Choosing operators to bound an ionization energy: one C=C bond of methyl vinyl ether with its O–C3–C4–H9 dihedral at 110°

Methyl vinyl ether (C₃H₆O, SMILES COC=C, with its heavy atoms numbered from the left), turned about its C3–C4 bond so that the dihedral O–C3–C4–H9 is 110° (from 180°). Bond lengths in Å: C3–C4 1.32. We keep 4 electrons in 4 localized RHF/6-31G orbitals, and freeze the other 28. Filled in the mean field: 1 = σ(C3–C4), 2 = π(C3–C4). Empty: 3 = π*(C3–C4), 4 = σ*(C3–C4).

Let a_p and b_p remove an up and a down electron from orbital p, and E_pq = a_p†a_q + b_p†b_q. Then H = Σ h_pq E_pq + ½ Σ (pq|rs) (E_pq E_rs − δ_qr E_ps) is defined by these rounded integrals, with h_pq = h_qp and (pq|rs) = (qp|rs) = (rs|pq). Any others are set to zero. That can drop small repulsion integrals, apart from their mean field, which we add to h. With that and the rounding, this H is only a model of the active space. Energies are in millihartree.
h11 = −2624, h22 = −1751, h33 = −1500, h44 = −1281, h13 = −4, h14 = 15, h23 = 4, h24 = 11, h34 = 8
(11|11) = 766, (11|22) = 509, (11|33) = 517, (11|44) = 684, (22|22) = 450, (22|33) = 448, (22|44) = 494, (33|33) = 498, (33|44) = 517, (44|44) = 665
(12|12) = 59, (13|13) = 28, (14|14) = 144, (23|23) = 126, (24|24) = 28, (34|34) = 40
(11|13) = 2, (11|14) = 13, (11|23) = 13, (11|24) = −4, (11|34) = −2, (22|14) = −17, (22|23) = −22, (22|24) = −4, (33|12) = −5, (33|13) = −3, (33|14) = 30, (33|23) = 36, (33|24) = −4, (33|34) = −5, (44|24) = −4
(12|13) = 7, (12|23) = −2, (12|24) = −6, (12|34) = 43, (13|23) = −3, (13|24) = 26, (13|34) = 10, (14|23) = 102, (23|34) = −2

Let E₁ be the lowest energy of this finite-basis H for 4 electrons with total spin 0 (sector 1), and E₂ that for 3 electrons with total spin 1/2 (sector 2), in the same orbitals. To bound E₂ − E₁ we need both energies from both sides. ⟨H⟩ is linear in the moments γ_pq = ⟨E_pq⟩ and Γ(pq|rs) = ⟨E_pq E_rs⟩ − δ_qr γ_ps, the spin-free one- and two-electron reduced density matrices (RDMs). As H is real, we can take the state to be real, with γ_pq = γ_qp and Γ(pq|rs) = Γ(rs|pq) = Γ(qp|sr). Minimizing ⟨H⟩ over all values of the moments that meet a chosen set of necessary conditions is a semidefinite program, and gives a lower bound (the variational 2-RDM method, or bootstrap).

Our operators are the excitations E_pq, the triplet excitations M_pq = √6 b_p†a_q, the singlet pairs S_pq = b_q a_p + b_p a_q, the triplet pairs T_pq = √6 a_q a_p, the hole pairs S† and T†, and c_p = √2 a_p and c†. The square roots only clear fractions. Averaging a state over all directions of its spin leaves γ and Γ unchanged, so we always do so, for trial states too. Then γ and Γ determine the averages of our operators' products. Normal ordering gives
⟨E_pq†E_rs⟩ = δ_pr γ_qs + Γ(qp|rs)
⟨M_pq†M_rs⟩ = 3δ_pr γ_qs − Γ(qp|rs) − 2Γ(qs|rp)
⟨S_pq†S_rs⟩ = Γ(pr|qs) + Γ(ps|qr)
For holes, add 2δ_pq w_rs + 2δ_rs w_pq − δ_ps w_rq − δ_rq w_ps to each Γ(pq|rs), where w = δ − γ.

The N-representability conditions that we impose are:
- Sum rules, two for the number of electrons and one for the total spin: in sector 1, Σ γ_pp = 4, Σ_r Γ(pq|rr) = 3γ_pq and Σ_r Γ(pr|rq) = 0, and in sector 2, Σ γ_pp = 3, Σ_r Γ(pq|rr) = 2γ_pq and Σ Γ(pq|qp) = 0.
- Box bounds: 0 ≤ γ_pp ≤ 2, 0 ≤ Γ(pp|qq) ≤ 4, and any other γ is within ±1 and Γ within ±2.
- ⟨A†A⟩ ≥ 0 for each single operator A above.
- The square O†O has ⟨O†O⟩ ≥ 0 for every real combination O of the operators in a chosen basis, so that their moment matrix ⟨A†B⟩ is positive semidefinite. It has a block for each type of operator, and the constant 1 counts as type E. Complete blocks give the P (S, T), Q (S†, T†) and G (E, M) conditions.

This H is small enough to diagonalize, so we do that first. To make a trial state for each sector, we take the main kets of its exact lowest state, and optimize and round their amplitudes. Each trial state, which we don't normalize, gives an upper bound. In its kets, pq creates the singlet pair a_p†b_q† + a_q†b_p†, pp creates a_p†b_p†, and a lone p creates a_p†.
ψ₁ = 200|11 22⟩ − 35|11 33⟩ − 10|22 44⟩ + 5|11 23⟩ + 5|12 34⟩ − 5|14 23⟩ − 3|11 44⟩ − 3|22 33⟩ + 3|33 44⟩
Its energy is U₁ ≈ −5661.907, and its correlation energy, counted from its first ket, is 46. The orbitals hold 1.99, 1.93, 0.07 and 0.01 electrons.

ψ₂ = 200|11 2⟩ − 11|11 3⟩ − 11|44 2⟩ − 8|14 3⟩ + 4|34 1⟩ − 3|33 2⟩ + 2|12 4⟩
Its energy is U₂ ≈ −5292.698, and its correlation energy, counted from its first ket, is 18.7. The orbitals hold 1.99, 0.99, 0.01 and 0.01 electrons. We also solve each sector with complete blocks beforehand, and use those bounds and the exact energies to decide when to stop.

Each sector's gap is its U minus its lower bound, a gain is a rise of that bound, and the window on E₂ − E₁ is the sum of the two gaps. We use one basis for both sectors. We start with the operators that come nearest to annihilating ψ₁:
Block E: all but the constant, E11, E22, E31, E32, E41 and E42
Block M: all but M31, M32, M41 and M42
Block S: all but S11, S12 and S22
Block S†: all but S33†, S34† and S44†
Block T: all but T12
Block T†: all but T34†
Block c: c3, c4
Block c†: c1†, c2†
The bounds are then −6796 and −6453.

At each step we look for single operators or groups of up to three that would rule out either sector's minimizer, and shortlist them by cheap estimates that use the trial states. We try each candidate by solving both sectors again, and keep the one that narrows the window most per operator. Those that we show or work through are picked afterwards: the winner, the best for each sector alone, and a sample that favours the better ones. We give each with the lowest eigenvalue that its block would have at each sector's minimizer. It can gain only where that is negative. Choices are made before rounding, and ties or very near ties are broken arbitrarily. Gains, losses and computed bounds follow from the rounded gaps, so a very small gain or loss shows as zero. Moments, matrix entries, weights and other diagnostics are each rounded from unrounded values, so they can disagree in the last digits, or show as zero when small. Numbers are computed in floating point unless they are called proved. Proved bounds are rounded outwards, and their differences come from the printed numbers. By the minimizer we mean the optimal moments, taken near their analytic centre if they aren't unique.

Step 1. The gaps are 1134 and 1160. We try 17 candidates, and show 8.
The minimizer in sector 2 has Γ(13|23) = 2 (0.00 in ψ₂; coefficient −6 in ⟨H⟩, counting every term with this moment) and Γ(14|23) = −2 (−0.10 in ψ₂; coefficient 204 in ⟨H⟩). For A = E32, B = E13 and C = E14,
⟨A†A⟩ = γ22 + Γ(23|32) = 0.99
⟨A†B⟩ = Γ(13|23) = 2, ⟨B†B⟩ = γ33 + Γ(13|31) = 0.00
⟨A†C⟩ = Γ(14|23) = −2, ⟨B†C⟩ = γ34 + Γ(13|41) = 0.00, ⟨C†C⟩ = γ44 + Γ(14|41) = 0.00
So O = A − 0.8B + 0.8C has ⟨O†O⟩ = −5.4, against 0.84 in ψ₂.
add | eigenvalue in sector 1 | in sector 2 | gain in sector 1 | in sector 2
E32 | −2.9 | −3.0 | 618 | 646
M31 | −8.2 | −7.8 | 425 | 415
M32 | −9.0 | −9.0 | 395 | 405
M41 | −6.5 | −6.0 | 428 | 422
M42 | −7.4 | −7.1 | 412 | 440
S11 | −4.0 | −4.0 | 331 | 332
S33† | −5.5 | −5.2 | 296 | 272
S44† | −4.3 | −4.0 | 332 | 327
We keep E32, which moves an electron from π(C3–C4) to π*(C3–C4).

The dual solution is a certificate: it writes ⟨H⟩ as the bound plus nonnegative terms, such as weighted squares. A term's slack is its value in ψ, so the slacks add up to the gap and show where the bound, or ψ, falls short. In a tight certificate, an operator's square can therefore have a large weight only if the operator nearly annihilates ψ. A certificate's split into squares isn't unique, so squares that we quote in different places can come from different splits.

Step 2. The gaps are 516 and 514. We try 15 candidates, and show 9.
Sector 1. Slack in each block or other part of the certificate, leaving out any that rounds to zero: box bounds 488, E 15, M 4, S 4, S† 3, T 1, T† 1.
Sector 1. Terms with most slack, taking at most one from each block: 144(2 + Γ(14|14)) has 273; 52(2 + Γ(13|24)) has 104.
Sector 1. The off-diagonal moments that lower the minimizer's energy most, relative to ψ₁, are Γ(14|14) = −2 (−0.10 in ψ₁; coefficient 144 in ⟨H⟩), Γ(13|24) = −2 (0.00 in ψ₁; coefficient 52 in ⟨H⟩), Γ(13|13) = −2 (−0.03 in ψ₁; coefficient 28 in ⟨H⟩) and Γ(24|24) = −2 (−0.03 in ψ₁; coefficient 28 in ⟨H⟩).
The minimizer in sector 1 has Γ(14|14) = −2 (−0.10 in ψ₁; coefficient 144 in ⟨H⟩), γ11 = 1.99, γ44 = 0.01, Γ(11|44) = 0.01 and Γ(14|41) = 0.01. For O = M14 − 0.6 M41,
⟨O†O⟩ = [3γ44 − 2Γ(11|44) − Γ(14|41)] + 0.36[3γ11 − 2Γ(11|44) − Γ(14|41)] + 3.6Γ(14|14) = 0.00 + 2.14 − 7.20 = −5.06, against 1.8 in ψ₁.
add | eigenvalue 1 | eigenvalue 2 | gain 1 | gain 2
E42 | −2.0 | −2.4 | 156 | 158
M41 | −4.9 | −4.9 | 358 | 357
S11 | −4.0 | −4.0 | 321 | 326
S12 | −1.5 | −1.7 | 109 | 107
S22 | −2.7 | −4.0 | 66 | 65
S33† | −2.7 | −2.5 | 66 | 55
S34† | −1.5 | −1.4 | 109 | 105
S44† | −4.0 | −4.0 | 322 | 318
T12 | −0.52 | −0.93 | 72 | 89
We keep M41, which moves an electron from σ(C3–C4) to σ*(C3–C4) and flips its spin.

Step 3. The gaps are 157.7 and 157.0. We try 16 candidates, and show 10.
The minimizer in sector 2 has Γ(24|24) = −2 (0.00 in ψ₂; coefficient 28 in ⟨H⟩), γ22 = 0.89, γ44 = 0.01, Γ(22|44) = 0.02 and Γ(24|42) = −0.01. For O = M24 − 0.8 M42,
⟨O†O⟩ = [3γ44 − 2Γ(22|44) − Γ(24|42)] + 0.64[3γ22 − 2Γ(22|44) − Γ(24|42)] + 4.8Γ(24|24) = 0.00 + 1.69 − 9.60 = −7.91, against 1.9 in ψ₂.
add | eigenvalue 1 | eigenvalue 2 | gain 1 | gain 2
E41 | −0.050 | −0.012 | 11.7 | 4.8
E42 | −1.3 | −1.7 | 63.6 | 71.1
M42 | −3.9 | −4.9 | 66.9 | 73.1
S11 | −2.4 | −2.5 | 49.8 | 56.5
S12 | −0.17 | −0.43 | 13.6 | 18.5
S22 | −2.7 | −4.1 | 59.2 | 80.6
S33† | −2.7 | −2.7 | 59.6 | 54.8
S34† | −0.17 | −0.24 | 13.2 | 12.8
T12 | −0.010 | −0.12 | 0.9 | 5.5
T34† | −0.010 | −0.058 | 0.9 | 3.9
We keep M42, which moves an electron from π(C3–C4) to σ*(C3–C4) and flips its spin. To see why M13 and M42 go together, note that M13|14 3⟩ = −M42|11 2⟩ and M13|34 1⟩ = M42|11 2⟩. In ψ₂, |14 3⟩, |34 1⟩ and |11 2⟩ have amplitudes −8, 4 and 200, so they cancel in M13 − 0.06 M42. Its square averages to 0.0013 in ψ₂, against 0.012 for M13 alone. The new certificate in sector 2 has M42 in the square of M13 + 0.2 M24 − 0.15 M42 − 0.1 M43 + …, with weight 156, and its cross terms with M42 supply all of the coefficient 28 of Γ(24|24) in ⟨H⟩.

Step 4. The gaps are 90.8 and 83.9. We try 14 candidates, and show 7.
The minimizer in sector 1 has Γ(13|13) = −2 (−0.03 in ψ₁; coefficient 28 in ⟨H⟩), γ11 = 1.97, γ33 = 0.11, Γ(11|11) = 1.96 and Γ(33|33) = 0.03. For O = S11† + 0.6 S33†,
⟨O†O⟩ = [4 − 4γ11 + 2Γ(11|11)] + 0.36[4 − 4γ33 + 2Γ(33|33)] + 2.4Γ(13|13) = 0.04 + 1.30 − 4.80 = −3.46, against 1.3 in ψ₁.
add | eigenvalue 1 | eigenvalue 2 | gain 1 | gain 2
E11 | −0.071 | −0.010 | 2.2 | 0.9
E31 | −1.3 | −1.3 | 57.4 | 55.0
E42 | −0.028 | −0.025 | 2.6 | 1.7
M31 | −3.8 | −3.7 | 56.5 | 56.3
M32 | −0.54 | −0.15 | 15.9 | 4.6
S11 | −2.5 | −2.5 | 52.9 | 53.2
S33† | −2.7 | −2.5 | 65.6 | 53.4
We keep S33†, which puts a singlet pair into π*(C3–C4). Note that S22†|11 33⟩ = S33†|11 22⟩. These kets have amplitudes −35 and 200 in ψ₁, so they cancel in S22† + 0.17 S33†. Its square averages to 0.0011 in ψ₁, against 0.12 for S22† alone. The new certificate in sector 1 has S33† in the square of S22† + 0.37 S11† + 0.2 S33† + 0.18 S23† + …, with weight 94, and its cross terms with S33† supply all of the coefficient 28 of Γ(13|13) in ⟨H⟩.

Step 5. The gaps are 25.16 and 30.5. We try 16 candidates, and show 6.
Sector 1. Slack by part: E 6.7, M 16.0, S 0.6, S† 1.3, T 0.3, T† 0.3.
Sector 1. Terms with most slack: the square of M14 + 0.19 M23 − 0.13 M41 + 0.11 M22 + … with weight 184 has 9; the square of E14 + 0.4 E23 + 0.19 E32 + 0.1 E33 + … with weight 330 has 6.
Sector 2. Terms with most slack: the square of E23 + 0.96 E14 + 0.35 E32 + 0.22 E33 + … with weight 169 has 14; the square of M14 + 0.31 M11 − 0.24 M44 + 0.15 M13 + … with weight 174 has 3.9; the square of S11† + 0.31 S22† + 0.17 S14† + 0.14 S33† + … with weight 50 has 3.8.
The minimizer in sector 1 has Γ(14|14) = −0.220 (−0.10 in ψ₁; coefficient 144 in ⟨H⟩), Γ(14|23) = −0.252 (−0.15 in ψ₁; coefficient 204 in ⟨H⟩), γ11 = 1.97, γ22 = 1.93, γ44 = 0.032, Γ(14|32) = 0.03, Γ(14|41) = 0.006 and Γ(23|32) = 0.01. For O = E14 + 0.1 E32 + 0.1 E41,
⟨O†O⟩ = [γ44 + Γ(14|41)] + 0.01[γ22 + Γ(23|32)] + 0.01[γ11 + Γ(14|41)] + 0.2Γ(14|23) + 0.2Γ(14|14) + 0.02Γ(14|32) = 0.0380 + 0.0194 + 0.0198 − 0.0504 − 0.0440 + 0.0006 = −0.0166, against 0.0065 in ψ₁.
add | eigenvalue 1 | eigenvalue 2 | gain 1 | gain 2
E22 | −0.0019 | −0.0068 | 0.30 | 0.7
E31, E42 | −0.037 | −0.055 | 1.95 | 3.7
E41 | −0.048 | −0.021 | 10.08 | 4.8
S11 | −0.016 | −0.071 | 0.29 | 2.4
S11, S22 | −0.079 | −0.42 | 2.49 | 17.8
S22 | −0.023 | −0.40 | 0.39 | 13.9
We keep E41, which moves an electron from σ(C3–C4) to σ*(C3–C4).

Step 6. The gaps are 15.08 and 25.71. We try 15 candidates, and show 7.
The minimizer in sector 2 has Γ(23|23) = −0.24 (0.00 in ψ₂; coefficient 126 in ⟨H⟩), Γ(22|22) = 0 and Γ(33|33) = 0.01. For O = S22 + S33,
⟨O†O⟩ = 2Γ(22|22) + 2Γ(33|33) + 4Γ(23|23) = 0.00 + 0.02 − 0.96 = −0.94, against 0.001 in ψ₂.
add | eigenvalue 1 | eigenvalue 2 | gain 1 | gain 2
E11 | −0.0011 | −0.0066 | 0.12 | 0.88
E31, E42 | −0.092 | −0.10 | 6.83 | 7.47
E42 | −0.046 | −0.069 | 5.44 | 5.53
M32 | −0.24 | −0.25 | 9.02 | 7.87
S11 | −0.0092 | −0.051 | 0.34 | 1.97
S12 | −0.077 | −0.093 | 5.15 | 4.84
S22 | −0.028 | −0.47 | 0.84 | 17.81
We keep S22, which takes a singlet pair from π(C3–C4). The new certificate in sector 2 has S22 in the square of S22 − 0.47 S23 + 0.42 S33 − 0.18 S14 + …, with weight 64, and its cross terms with S22 supply 107 of the coefficient 126 of Γ(23|23) in ⟨H⟩.

Step 7. The gaps are 14.24 and 7.90. We try 13 candidates, and show 7.
The minimizer in sector 1 has Γ(13|24) = −0.32 (0.00 in ψ₁; coefficient 52 in ⟨H⟩). For A = M14, B = M23 and C = M32,
⟨A†A⟩ = 3γ44 − 2Γ(11|44) − Γ(14|41) = 0.04
⟨A†B⟩ = −2Γ(12|34) − Γ(14|32) = 0.03, ⟨B†B⟩ = 3γ33 − 2Γ(22|33) − Γ(23|32) = 0.21
⟨A†C⟩ = −2Γ(13|24) − Γ(14|23) = 0.77, ⟨B†C⟩ = −3Γ(23|23) = 1.09, ⟨C†C⟩ = 3γ22 − 2Γ(22|33) − Γ(23|32) = 5.73
So O = A + 0.7B − 0.3C has ⟨O†O⟩ = −0.22, against 0.16 in ψ₁.
add | eigenvalue 1 | eigenvalue 2 | gain 1 | gain 2
1 | −0.0016 | −0.0051 | 0.19 | 0.76
E11 | −0.0016 | −0.0050 | 0.18 | 0.75
E31 | −0.058 | −0.013 | 4.59 | 1.43
E42 | −0.048 | −0.0054 | 4.89 | 0.12
M31 | −0.069 | −0.046 | 2.74 | 2.65
M32 | −0.25 | −0.027 | 10.00 | 1.63
S12 | −0.082 | −0.028 | 7.42 | 1.21
We keep M32, which moves an electron from π(C3–C4) to π*(C3–C4) and flips its spin.

Step 8. The gaps are 4.24 and 6.27. We try 12 candidates, and show 5.
Sector 2. Terms with most slack: the square of S11† + 0.65 S14† + 0.14 S22† + 0.08 S13† + … with weight 105 has 2.8; the square of M14 + 0.85 M11 + 0.25 M44 + 0.11 M43 + … with weight 84 has 1.2.
The minimizer in sector 2 has Γ(13|13) = −0.13 (−0.03 in ψ₂; coefficient 28 in ⟨H⟩), Γ(11|11) = 1.98, Γ(14|14) = −0.12, Γ(33|33) = 0.001, Γ(34|34) = −0.002 and Γ(44|44) = 0.004. For O = S33 + 0.8 S44 + 0.1 S11,
⟨O†O⟩ = 2Γ(33|33) + 1.28Γ(44|44) + 0.02Γ(11|11) + 3.2Γ(34|34) + 0.4Γ(13|13) + 0.32Γ(14|14) = 0.002 + 0.005 + 0.040 − 0.006 − 0.052 − 0.038 = −0.049, against 0.0068 in ψ₂.
add | eigenvalue 1 | eigenvalue 2 | gain 1 | gain 2
M31 | −0.011 | −0.035 | 0.33 | 1.98
S11 | −0.014 | −0.033 | 0.94 | 1.78
S44† | −0.015 | −0.0088 | 0.90 | 0.83
T12 | −0.000049 | −0.0010 | 0.00 | 0.02
T34† | −0.000049 | 0.0041 | 0.00 | 0.00
We keep S11, which takes a singlet pair from σ(C3–C4).

Step 9. The gaps are 3.30 and 4.49. We try 11 candidates, and show 8.
The minimizer in sector 2 has Γ(11|14) = −0.10 (0.00 in ψ₂; coefficient 26 in ⟨H⟩) and γ14 = −0.09 (0.00 in ψ₂; coefficient 30 in ⟨H⟩). For A = E14, B = E32 and C = E11,
⟨A†A⟩ = γ44 + Γ(14|41) = 0.0195
⟨A†B⟩ = Γ(14|23) = −0.115, ⟨B†B⟩ = γ22 + Γ(23|32) = 0.99
⟨A†C⟩ = γ14 + Γ(11|14) = −0.186, ⟨B†C⟩ = Γ(11|23) = −0.12, ⟨C†C⟩ = γ11 + Γ(11|11) = 3.96
So O = A + 0.1B + 0.05C has ⟨O†O⟩ = −0.0035, against 0.014 in ψ₂.
add | eigenvalue 1 | eigenvalue 2 | gain 1 | gain 2
E11 | −0.0088 | −0.014 | 0.56 | 1.79
1 | −0.0087 | −0.014 | 0.56 | 1.79
E22 | −0.0088 | −0.014 | 0.57 | 1.78
E31 | −0.0017 | −0.000087 | 0.17 | 0.00
S12 | −0.0013 | −0.0052 | 0.01 | 0.42
S34† | −0.00026 | −0.000060 | 0.01 | 0.00
S44† | −0.011 | −0.0036 | 0.56 | 0.12
T34† | −0.0012 | 0.0039 | 0.01 | 0.00
We keep E11, which counts the electrons in σ(C3–C4).

Step 10. The gaps are 2.736 and 2.695. We try 10 candidates, and show 6.
Sector 2. Slack by part: E 0.30, M 0.80, S 0.73, S† 0.51, T 0.36.
Sector 2. Terms with most slack: the square of S33 + 0.47 S23 + 0.31 S22 + 0.21 S44 + … with weight 96 has 0.5; the square of S11† + 0.7 S22† + 0.14 S14† + 0.05 S33† + … with weight 18 has 0.5.
Sector 2. Off the diagonal, the energy is lowered most by Γ(13|13) = −0.09 (−0.03 in ψ₂; coefficient 28 in ⟨H⟩), Γ(13|24) = −0.009 (0.020 in ψ₂; coefficient 52 in ⟨H⟩) and Γ(14|23) = −0.103 (−0.099 in ψ₂; coefficient 204 in ⟨H⟩).
The minimizer in sector 2 has Γ(12|12) = −0.009 (0.000 in ψ₂; coefficient 59 in ⟨H⟩) and Γ(13|13) = −0.09 (−0.03 in ψ₂; coefficient 28 in ⟨H⟩). For A = S11†, B = S22†, C = S33† and D = S44†,
⟨A†A⟩ = 4 − 4γ11 + 2Γ(11|11) = 0.0206
⟨A†B⟩ = 2Γ(12|12) = −0.0178, ⟨B†B⟩ = 4 − 4γ22 + 2Γ(22|22) = 0.031
⟨A†C⟩ = 2Γ(13|13) = −0.188, ⟨B†C⟩ = 2Γ(23|23) = 0.00, ⟨C†C⟩ = 4 − 4γ33 + 2Γ(33|33) = 3.97
⟨A†D⟩ = 2Γ(14|14) = −0.214, ⟨B†D⟩ = 2Γ(24|24) = 0.00, ⟨C†D⟩ = 2Γ(34|34) = 0.01, ⟨D†D⟩ = 4 − 4γ44 + 2Γ(44|44) = 3.96
So O = A + 0.5B + 0.05C + 0.05D has ⟨O†O⟩ = −0.010, against 0.014 in ψ₂.
add | eigenvalue 1 | eigenvalue 2 | gain 1 | gain 2
E22 | −0.0075 | −0.000053 | 0.277 | 0.009
E42 | −0.0021 | −0.000014 | 0.223 | 0.004
M31 | −0.0043 | −0.015 | 0.081 | 0.644
S12 | −0.000045 | −0.0070 | 0.000 | 0.485
S34† | −0.000044 | −0.000001 | 0.000 | 0.000
S44† | −0.013 | −0.0082 | 0.696 | 0.286
We keep S44†, which puts a singlet pair into σ*(C3–C4). Note that S11†|22 44⟩ = S44†|11 22⟩. These kets have amplitudes −10 and 200 in ψ₁, so they cancel in S11† + 0.05 S44†. Its square averages to 0.0010 in ψ₁, against 0.011 for S11† alone. The new certificate in sector 1 has S44† in the square of S11† + 0.42 S22† + 0.08 S33† + 0.06 S44† + …, with weight 71, and its cross terms with S44† supply 7.1 of the coefficient 28 of Γ(24|24) in ⟨H⟩.

Step 11. The gaps are 2.040 and 2.409. We try 9 candidates, and show 5.
Sector 1. Slack by part: E 1.10, M 0.54, S 0.01, S† 0.17, T 0.11, T† 0.11.
Sector 1. Terms with most slack: the square of E14 + 0.34 E23 + 0.14 E32 − 0.09 E13 + … with weight 510 has 0.45; the square of M22 + 0.85 M11 + 0.38 M23 + 0.24 M14 + … with weight 20 has 0.33; the square of S23† + 0.62 S14† − 0.52 S22† + 0.12 S11† + … with weight 12 has 0.13.
The minimizer in sector 2 has Γ(13|13) = −0.09 (−0.03 in ψ₂; coefficient 28 in ⟨H⟩) and Γ(13|24) = −0.012 (0.020 in ψ₂; coefficient 52 in ⟨H⟩). For A = M13, B = M42 and C = M31,
⟨A†A⟩ = 3γ33 − 2Γ(11|33) − Γ(13|31) = 0.017
⟨A†B⟩ = −Γ(13|24) − 2Γ(14|23) = 0.217, ⟨B†B⟩ = 3γ22 − 2Γ(22|44) − Γ(24|42) = 2.97
⟨A†C⟩ = −3Γ(13|13) = 0.27, ⟨B†C⟩ = −2Γ(12|43) − Γ(13|42) = 0.00, ⟨C†C⟩ = 3γ11 − 2Γ(11|33) − Γ(13|31) = 5.95
So O = A − 0.07B − 0.04C has ⟨O†O⟩ = −0.011, against 0.0041 in ψ₂.
add | eigenvalue 1 | eigenvalue 2 | gain 1 | gain 2
1 | −0.0017 | −0.000009 | 0.306 | 0.001
E22 | −0.0093 | −0.000010 | 0.306 | 0.001
M31 | −0.0024 | −0.013 | 0.028 | 0.622
S12 | −0.00027 | −0.0069 | 0.001 | 0.551
T34† | −0.000060 | 0.0052 | 0.001 | 0.000
We keep M31, which moves an electron from σ(C3–C4) to π*(C3–C4) and flips its spin. The new certificate in sector 2 has M31 in the square of M13 − 0.42 M43 − 0.09 M42 − 0.022 M31 + …, with weight 110, and its cross terms with M31 supply 14 of the coefficient 28 of Γ(13|13) in ⟨H⟩.

Step 12. The gaps are 2.012 and 1.787. We try 9 candidates, and show 8.
The minimizer in sector 1 has Γ(12|34) = −0.036 (−0.032 in ψ₁; coefficient 86 in ⟨H⟩). For A = E12, B = E43 and C = E42,
⟨A†A⟩ = γ22 + Γ(12|21) = 0.0175
⟨A†B⟩ = Γ(12|34) = −0.0361, ⟨B†B⟩ = γ33 + Γ(34|43) = 0.0750
⟨A†C⟩ = Γ(12|24) = 0.023, ⟨B†C⟩ = γ23 + Γ(24|43) = 0.060, ⟨C†C⟩ = γ22 + Γ(24|42) = 1.91
So O = A + 0.5B − 0.03C has ⟨O†O⟩ = −0.0013, against 0.0018 in ψ₁.
add | eigenvalue 1 | eigenvalue 2 | gain 1 | gain 2
1 | −0.0015 | −0.000035 | 0.301 | 0.004
E22 | −0.0083 | −0.000047 | 0.301 | 0.004
E31, E42 | −0.0022 | −0.00038 | 0.409 | 0.020
E42 | −0.0018 | −0.00010 | 0.284 | 0.009
S12 | −0.000050 | −0.0037 | 0.000 | 0.275
S34† | −0.00085 | −0.000001 | 0.003 | 0.000
T12 | −0.000023 | −0.00067 | 0.000 | 0.018
T34† | −0.000023 | 0.0022 | 0.000 | 0.000
We keep the constant.

With 12 operators added, the gaps are 1.711 and 1.783. We stop here, because little is left to gain in this way. Complete blocks would leave 1.287 and 1.457. This is what each of the earlier choices is now worth:
operators | loss in sector 1 if removed | in sector 2
E32 | 42.2 | 16.99
M41 | 3.10 | 2.21
M42 | 0.021 | 1.30
S33† | 1.232 | 0.061
E41 | 12.66 | 8.52
S22 | 0.964 | 11.49
M32 | 9.47 | 1.59
S11 | 0.474 | 0.383
E11 | 0.304 | 0.005
S44† | 0.627 | 0.262
M31 | 0.023 | 0.625

The sum-of-squares certificate for the conditions that we chose, rounded to rational numbers and verified in exact arithmetic, proves E₁ ≥ −5663.619. These are some of its main squares:
weight | operator | slack
565 | E14 + 0.24 E23 + 0.12 E32 − 0.1 + … | 0.40
128 | E23 + 0.18 E32 + 0.1 E33 − 0.23 + … | 0.27
89 | M14 + 0.44 M23 − 0.11 M32 − 0.07 M41 + … | 0.07
55 | S11† + 0.47 S22† + 0.1 S33† + 0.06 S44† + … | 0.01
Note that E14|14 23⟩ = 2 E32|11 22⟩ and E14|12 34⟩ = −E32|11 22⟩. In ψ₁, |14 23⟩, |12 34⟩ and |11 22⟩ have amplitudes −5, 5 and 200, so they cancel in E14 + 0.075 E32. Its square averages to 0.0050 in ψ₁, against 0.016 for E14 alone.

The sum-of-squares certificate for the conditions that we chose, rounded to rational numbers and verified in exact arithmetic, proves E₂ ≥ −5294.481. These are some of its main squares:
weight | operator | slack
651 | E14 + 0.16 E23 + 0.1 E32 − 0.08 + … | 0.14
161 | M14 − 0.16 M33 + 0.06 M23 − 0.06 M43 + … | 0.23
112 | M13 − 0.41 M43 − 0.09 M42 − 0.08 M34 + … | 0.24
32 | S11† + 0.41 S22† + 0.07 S14† + 0.05 S44† + … | 0.15
Note that E14|14 3⟩ = 2 E32|11 2⟩ and E14|34 1⟩ = −E32|11 2⟩. In ψ₂, |14 3⟩, |34 1⟩ and |11 2⟩ have amplitudes −8, 4 and 200, so they cancel in E14 + 0.1 E32. Its square averages to 0.0061 in ψ₂, against 0.016 for E14 alone.

With the trial states, we have proved −5663.619 ≤ E₁ ≤ −5661.907 and −5294.481 ≤ E₂ ≤ −5292.697, and so 367.426 ≤ E₂ − E₁ ≤ 370.922. In particular, sector 1 is the lower. This holds for this rounded H, and is not a bound for the real molecule. Our earlier diagonalization gave E₂ − E₁ ≈ 369.286.